The best order of 6 unequal ions in a linear harmonic trap

6 classical particles move on the x axis: 1 of kind A (charge q = 1, trap energy 0.5x²), 4 of kind B (charge q = 2, trap energy x²) and 1 of kind C (charge q = 4, trap energy 2x²). A pair at distance r adds qq′/r. Find the order in the ground state, and enclose its energy E₀.

Bounds, including the cost of other orders, are rounded outwards (lower ones down, upper ones up), and the closest rival's energy down and its slack up. Percentages come from the printed bounds.

Clusters first. Write each trap energy as kx²/2. The k total 13, so Lagrange's identity bounds the trap energy below by Σ_pairs kk′r²/26, and each pair can be minimized alone.
pair | number | energy | best r | minimum
AB | 4 | (1/13)r² + 2/r | 2.351 | 1.2759
AC | 1 | (2/13)r² + 4/r | 2.351 | 2.5517
BB | 6 | (2/13)r² + 4/r | 2.351 | 2.5517
BC | 4 | (4/13)r² + 8/r | 2.351 | 5.1035
So E₀ ≥ 43.37. The sum of a triple's three such pair energies has the minimum (certified as below) ABB 5.607 (×6), ACB 9.557 (×4), BBB 8.541 (×4), BCB 13.910 (×6). Each pair lies in 4 triples, and dividing the total by 4 gives E₀ ≥ 47.37. The 15 clusters of 4, divided by 6, give 50.79. The 6 clusters of 5, divided by 4, give 53.47.

In a fixed order each pair energy is convex in x′ − x, so it lies above its tangent at trial positions, a constant force qq′/r². The particles then decouple. With G the net force on one from the others, minimizing kx²/2 − Gx gives E ≥ E_trial − Σ (kx − G)²/(2k) for that whole order. Take ABBCBB at −3.02, −2.01, −1, 0.22, 1.48, 2.59. For each later particle, a row gives the distance, the pair energy and the force on that particle.
A₁ | 1.01, 1.9802, 1.961 | 2.02, 0.9901, 0.49 | 3.24, 1.2346, 0.381 | 4.5, 0.4444, 0.099 | 5.61, 0.3565, 0.064
B₂ | 1.01, 3.9604, 3.921 | 2.23, 3.5874, 1.609 | 3.49, 1.1461, 0.328 | 4.6, 0.8696, 0.189
B₃ | 1.22, 6.5574, 5.375 | 2.48, 1.6129, 0.65 | 3.59, 1.1142, 0.31
C₄ | 1.26, 6.3492, 5.039 | 2.37, 3.3755, 1.424
B₅ | 1.11, 3.6036, 3.246
particle | G | kx | slack
A₁ | −2.995 | −3.02 | 0.000313
B₂ | −4.086 | −4.02 | 0.00109
B₃ | −1.924 | −2 | 0.00144
C₄ | 0.902 | 0.88 | 6.05×10⁻⁵
B₅ | 2.87 | 2.96 | 0.00203
B₆ | 5.233 | 5.18 | 0.000702
The rows' pair energies sum to 5.0058 + 9.5635 + 9.2845 + 9.7247 + 3.6036, and the trap adds 18.5956. The minimum for ABBCBB is therefore in [55.7720, 55.7778].

trial for ABBCBB | lower | upper | gap/E₀
equal spacing 1.1 from −3.05, matched to the equilibrium | 53.5 | 56.2 | 4.8%
equilibrium rounded to 0.1 | 55.66 | 55.80 | 0.25%
equilibrium rounded to 0.01 | 55.7720 | 55.7778 | 0.010%
equilibrium rounded to 0.001 | 55.777230 | 55.777265 | 6.3×10⁻⁵%
Measured from the final upper bound, the cluster bounds leave 22%, 15%, 8.9% and 4.1%.

The closest rival, ABCBBB, taken at −2.97, −1.95, −0.64, 0.56, 1.53, 2.63, has the unbalanced forces −0.012, 0.005, −0.044, 0.046, 0.013, −0.018, so it can't go below its energy less its slack, 55.8647 − 0.0010 = 55.8637. Certifying all 15 orders (up to reflection) at their equilibria, in interval arithmetic, took 0.02 s.
rank | order | spacings | E, at least
1 | ABBCBB | 1.00, 1.02, 1.22, 1.26, 1.12 | 55.777261
2 | ABCBBB | 1.02, 1.31, 1.20, 0.97, 1.10 | 55.8646
3 | ABBBCB | 1.00, 1.00, 0.94, 1.21, 1.43 | 56.080
4 | BABCBB | 0.88, 0.80, 1.21, 1.25, 1.12 | 56.086
5 | BACBBB | 0.91, 1.08, 1.20, 0.97, 1.10 | 56.128
6 | BBACBB | 1.09, 0.78, 1.00, 1.25, 1.12 | 56.157
7 | ACBBBB | 1.34, 1.22, 0.92, 0.95, 1.09 | 56.356
8 | BABBCB | 0.87, 0.79, 0.93, 1.20, 1.43 | 56.400
9 | BBBACB | 1.09, 0.95, 0.75, 0.99, 1.42 | 56.494
10 | BBABCB | 1.08, 0.76, 0.74, 1.19, 1.43 | 56.519
11 | ABBBBC | 0.99, 0.99, 0.92, 0.92, 1.27 | 56.90
12 | BABBBC | 0.87, 0.78, 0.91, 0.92, 1.26 | 57.22
13 | BBBBAC | 1.09, 0.94, 0.90, 0.75, 1.04 | 57.27
14 | BBABBC | 1.07, 0.75, 0.73, 0.91, 1.26 | 57.35
15 | BBBABC | 1.08, 0.94, 0.72, 0.73, 1.25 | 57.37
The first equilibrium's energy is at most 55.777262. So 55.777261 ≤ E₀ ≤ 55.777262, and the ground state is ABBCBB. Any inequivalent order costs at least 0.087 more, about 0.16% of E₀.